Bazley's bounds for two electrons on a 3-sphere, with screened Coulomb repulsion

Two electrons on the surface of a 3-sphere in ℝ⁴ have H = −½(∇₁² + ∇₂²) + V, with V = 30/(r + r³) along the chord r, for unit radius. E is the second level of symmetry ³P°, whose states are functions of r times z₁ − z₂.

Bounds are rounded outwards (lower ones down, upper ones up). Gaps come from the printed numbers.

Write the state as f(r) times the free state with orbital momenta 0 and 1. On f, H = 3/2 + K + V, and means ⟨…⟩ have the weight r⁴(4 − r²)^(1/2) on [0, 2]. Here Krᵏ = ¼k(k + 6) rᵏ − k(k + 3) rᵏ⁻², so Kr² = −10 + 4r² and Kr⁴ = −28r² + 10r⁴. ⟨Krᵏ⟩ = 0 and ⟨r⟩ = μ = (512/105)/π ≈ 1.552140 give ⟨r²⟩ = 5/2, ⟨r³⟩ = (8/3)μ, ⟨r⁴⟩ = 7, ⟨r⁵⟩ = (256/33)μ, ⟨r⁶⟩ = 21, ⟨r⁷⟩ = (10240/429)μ, ⟨r⁸⟩ = 66, ⟨r⁹⟩ = (32768/429)μ and ⟨r¹¹⟩ = (1835008/7293)μ.

K has eigenfunctions f₀ = 1, f₁ = 1 − (2/5)r² and f₂ = 1 − r² + (3/14)r⁴, at 0, 4 and 10, and ⟨f₁²⟩ = ⟨1 − (4/5)r² + (4/25)r⁴⟩ = 1 − 2 + 28/25 = 3/25 and ⟨f₂²⟩ = ⟨1 − 2r² + (10/7)r⁴ − (3/7)r⁶ + (9/196)r⁸⟩ = 1 − 5 + 10 − 9 + 297/98 = 3/98. If P projects on the first n, Schwarz's inequality gives Bazley's V ≥ P(PV⁻¹P)⁻¹P. K plus this smaller operator is an n × n matrix with all other levels untouched, so its levels are lower bounds. V⁻¹ = (r + r³)/30 needs
⟨f₀|r + r³|f₀⟩ = ⟨r + r³⟩ = μ + (8/3)μ = (11/3)μ
⟨f₀|r + r³|f₁⟩ = ⟨r + (3/5)r³ − (2/5)r⁵⟩ = μ + (8/5)μ − (512/165)μ = −(83/165)μ
⟨f₁|r + r³|f₁⟩ = ⟨r + (1/5)r³ − (16/25)r⁵ + (4/25)r⁷⟩ = μ + (8/15)μ − (4096/825)μ + (8192/2145)μ = (4157/10725)μ
⟨f₀|r + r³|f₂⟩ = ⟨r − (11/14)r⁵ + (3/14)r⁷⟩ = μ − (128/21)μ + (5120/1001)μ = (59/3003)μ
⟨f₁|r + r³|f₂⟩ = ⟨r − (2/5)r³ − (11/14)r⁵ + (37/70)r⁷ − (3/35)r⁹⟩ = μ − (16/15)μ − (128/21)μ + (37888/3003)μ − (32768/5005)μ = −(277/3003)μ
⟨f₂|r + r³|f₂⟩ = ⟨r − r³ − (4/7)r⁵ + r⁷ − (75/196)r⁹ + (9/196)r¹¹⟩ = (34165/357357)μ.
Normalized, V⁻¹ ≈ [[0.1897, −0.07513, 0.005810], [−0.07513, 0.1671, −0.07874], [0.005810, −0.07874, 0.1616]], which is inverted before rounding.
For n = 2, inverting and adding K gives [[6.4132, 2.8832], [2.8832, 11.2802]], with second eigenvalue 8.8467 + √(2.4335² + 2.8832²) ≈ 12.620. Merging all its eigenvalues, 5.074 and 12.620, with the untouched 10, 18, … leaves E − 3/2 ≥ 10.000.
For n = 3, inverting and adding K gives [[6.716, 3.772, 1.596], [3.772, 13.885, 4.682], [1.596, 4.682, 18.413]], with second eigenvalue 11.824 < 18, so E − 3/2 ≥ 11.824.

Rayleigh–Ritz in the same functions gives upper bounds. Here are the bounds on E − 3/2, with gaps relative to V's shift of this level, about 7.88.
n | lower | upper | gap
2 | 10.000 | 17.063 | 90%
3 | 11.824 | 11.968 | 1.8%
4 | 11.8732 | 11.8795 | 0.080%
8 | 11.87667678 | 11.87667722 | 5.6×10⁻⁶%
16 | 11.876677019 | 11.876677107 | 1.1×10⁻⁶%
32 | 11.8766770768 | 11.8766770833 | 8.2×10⁻⁸%
Even functions miss the cusp f′(0)/f(0) = 15/2. Altogether 13.3766770768 ≤ E ≤ 13.3766770833.